Ground-state bootstrap of four planar rotors with dipole-like coupling

The angles φⱼ have period 2π, and nⱼ = −i ∂/∂φⱼ has no cut-off. H = n₁² + n₂² + n₃² + n₄² + V, with
  V = −6 cos φ₃ − 1.5 cos(φ₁ + φ₃) − 0.5 cos(φ₁ − φ₃) − 1.5 cos(φ₂ + φ₃) − 0.5 cos(φ₂ − φ₃) − 1.5 cos(φ₃ + φ₄) − 0.5 cos(φ₃ − φ₄).
Bound the ground energy E₀ on both sides.

Bounds, including derived ones, are rounded outwards (lower ones down, upper ones up). Gaps and growth factors come from the printed numbers.

The ground state is invariant under (φ₁, φ₂, φ₃, φ₄) → (−φ₁, −φ₂, −φ₃, −φ₄), (φ₂, φ₄) → (φ₄, φ₂) and (φ₁, φ₂) → (φ₂, φ₁). For an angle θ, write i[H, θ] = 2κm with [θ, m] = i, and V′ = i[m, V]. The stationarity of m sin tθ is the recursion 2κt⟨m cos tθ m⟩ = ⟨V′ sin tθ⟩ − ½κt³⟨cos tθ⟩. For instance, at t = 1:
  θ = φ₁ + φ₃: κ = 2, m = 0.5n₁ + 0.5n₃, V′ = 3 sin φ₃ + 1.5 sin(φ₁ + φ₃) + 0.75 sin(φ₂ + φ₃) − 0.25 sin(φ₂ − φ₃) + 0.75 sin(φ₃ + φ₄) + 0.25 sin(φ₃ − φ₄)
    ⟨m cos θ m⟩ = (6 + 12⟨cos φ₁⟩ + ⟨cos(φ₁ + φ₂)⟩ − 8⟨cos(φ₁ + φ₃)⟩ + ⟨cos(φ₁ + φ₄)⟩ + 3⟨cos(φ₁ − φ₄)⟩ + 3⟨cos(φ₁ − φ₂)⟩ − 12⟨cos(φ₁ + 2φ₃)⟩ − 6⟨cos(2φ₁ + 2φ₃)⟩ − 3⟨cos(φ₁ + φ₂ + 2φ₃)⟩ − 3⟨cos(φ₁ + 2φ₃ + φ₄)⟩ − ⟨cos(φ₁ + 2φ₃ − φ₄)⟩ − ⟨cos(φ₁ − φ₂ + 2φ₃)⟩)/32
  θ = φ₁ − φ₃: κ = 2, m = 0.5n₁ − 0.5n₃, V′ = −3 sin φ₃ + 0.5 sin(φ₁ − φ₃) − 0.75 sin(φ₂ + φ₃) + 0.25 sin(φ₂ − φ₃) − 0.75 sin(φ₃ + φ₄) − 0.25 sin(φ₃ − φ₄)
    ⟨m cos θ m⟩ = (2 + 12⟨cos φ₁⟩ + 3⟨cos(φ₁ + φ₂)⟩ + 3⟨cos(φ₁ + φ₄)⟩ + ⟨cos(φ₁ − φ₄)⟩ − 8⟨cos(φ₁ − φ₃)⟩ + ⟨cos(φ₁ − φ₂)⟩ − 12⟨cos(φ₁ − 2φ₃)⟩ − 2⟨cos(2φ₁ − 2φ₃)⟩ − ⟨cos(φ₁ + φ₂ − 2φ₃)⟩ − ⟨cos(φ₁ − 2φ₃ + φ₄)⟩ − 3⟨cos(φ₁ − 2φ₃ − φ₄)⟩ − 3⟨cos(φ₁ − φ₂ − 2φ₃)⟩)/32

For a real periodic F, H is the local energy ε = (H exp F)/exp F plus a positive form in the operators ∂ⱼ − ∂ⱼF. Take
  F = 0.2 cos φ₃ + 0.4 cos(φ₁ + φ₃) + 0.3 cos(φ₁ − φ₃) + 0.4 cos(φ₂ + φ₃) + 0.3 cos(φ₂ − φ₃) + 0.4 cos(φ₃ + φ₄) + 0.3 cos(φ₃ − φ₄)
  ∂₁F = −0.4 sin(φ₁ + φ₃) − 0.3 sin(φ₁ − φ₃)
  ∂₂F = −0.4 sin(φ₂ + φ₃) − 0.3 sin(φ₂ − φ₃)
  ∂₃F = −0.2 sin φ₃ − 0.4 sin(φ₁ + φ₃) + 0.3 sin(φ₁ − φ₃) − 0.4 sin(φ₂ + φ₃) + 0.3 sin(φ₂ − φ₃) − 0.4 sin(φ₃ + φ₄) − 0.3 sin(φ₃ − φ₄)
  ∂₄F = −0.4 sin(φ₃ + φ₄) + 0.3 sin(φ₃ − φ₄)
  ε = −0.77 − 0.14 cos φ₁ − 0.14 cos φ₂ − 5.8 cos φ₃ − 0.14 cos φ₄ − 0.24 cos(φ₁ + φ₂) − 0.7 cos(φ₁ + φ₃) − 0.24 cos(φ₁ + φ₄) − 0.25 cos(φ₁ − φ₄) + 0.1 cos(φ₁ − φ₃) − 0.25 cos(φ₁ − φ₂) − 0.7 cos(φ₂ + φ₃) − 0.24 cos(φ₂ + φ₄) − 0.25 cos(φ₂ − φ₄) + 0.1 cos(φ₂ − φ₃) + 0.02 cos 2φ₃ − 0.7 cos(φ₃ + φ₄) + 0.1 cos(φ₃ − φ₄) + 0.08 cos(φ₁ + 2φ₃) + 0.06 cos(φ₁ − 2φ₃) + 0.08 cos(φ₂ + 2φ₃) + 0.06 cos(φ₂ − 2φ₃) + 0.08 cos(2φ₃ + φ₄) + 0.06 cos(2φ₃ − φ₄) + 0.16 cos(2φ₁ + 2φ₃) + 0.09 cos(2φ₁ − 2φ₃) + 0.16 cos(φ₁ + φ₂ + 2φ₃) + 0.09 cos(φ₁ + φ₂ − 2φ₃) + 0.16 cos(φ₁ + 2φ₃ + φ₄) + 0.12 cos(φ₁ + 2φ₃ − φ₄) + 0.09 cos(φ₁ − 2φ₃ + φ₄) + 0.12 cos(φ₁ − 2φ₃ − φ₄) + 0.12 cos(φ₁ − φ₂ + 2φ₃) + 0.12 cos(φ₁ − φ₂ − 2φ₃) + 0.16 cos(2φ₂ + 2φ₃) + 0.09 cos(2φ₂ − 2φ₃) + 0.16 cos(φ₂ + 2φ₃ + φ₄) + 0.12 cos(φ₂ + 2φ₃ − φ₄) + 0.09 cos(φ₂ − 2φ₃ + φ₄) + 0.12 cos(φ₂ − 2φ₃ − φ₄) + 0.16 cos(2φ₃ + 2φ₄) + 0.09 cos(2φ₃ − 2φ₄)
A sum of squares proves ε ≥ −8.2, so E₀ ≥ −8.2.

At level L, an operator O combines products of up to L of V's exponentials, and of up to L − 1 with one nⱼ. Every state has ⟨O†O⟩ ≥ 0, and the ground state is stationary and has ⟨O†[H, O]⟩ ≥ 0 too. The least and greatest ⟨H⟩ that they allow bound E₀, by exactly checked semidefinite duals. The gap is from the lower bound to the best trial energy, relative to the zero-point energy, E₀ − min V ≈ 4.97.

L | operators | lower, from ⟨O†O⟩ alone | lower | upper | gap | seconds
1 | 19 | −7.48 | −7.42 | none | 0.078 | 0.2
2 | 149 | −7.067 | −7.0380 | −5.67 | 0.0015 | 42

Trial states give E₀ ≤ −6.992 (a product state) and E₀ ≤ −7.0305 (all |nⱼ| ≤ 6). With constraints left out at level 2:

restriction | lower | distance from the best trial energy grows by
only multiples of one term's angle | −7.056 | ×3.4
no new operator uses φ₁ + φ₃, φ₂ + φ₃ or φ₃ + φ₄ | −7.081 | ×6.7
no new operator uses φ₁ − φ₃, φ₂ − φ₃ or φ₃ − φ₄ | −7.061 | ×4.1

The constraints bound other means too. The last two columns are uncertified.

mean of | certified at level 2, with ⟨H⟩ ≤ the trial energy | an optimum of ⟨O†O⟩ ≥ 0 at level 1 | product state
cos(φ₁ − φ₃) | [0.614, 0.629] | 0.62 | 0.65
cos(φ₁ + φ₃) | [0.662, 0.676] | 0.68 | 0.65
n₁² | [0.374, 0.402] | 0.30 | 0.39
n₁n₂ | [−0.0085, 0.0007] | −0.0034 | 0 within 10⁻⁴

O = −sin φ₃ + sin(φ₁ + φ₃) + 0.8 sin(φ₁ − φ₃) + sin(φ₂ + φ₃) + 0.8 sin(φ₂ − φ₃) + sin(φ₃ + φ₄) − 0.8 sin(φ₃ − φ₄) has zero mean, ⟨O[H, O]⟩ ≤ 6.004 and ⟨O²⟩ ≥ 3.008, so E₁ − E₀ ≤ 1.997 (diagonalization gives 1.549). The harmonic approximation min V + ½Σω, with min V ≈ −12 and ω ≈ 1.85, 2, 2, 4.96, gives −6.595, which is provably too high.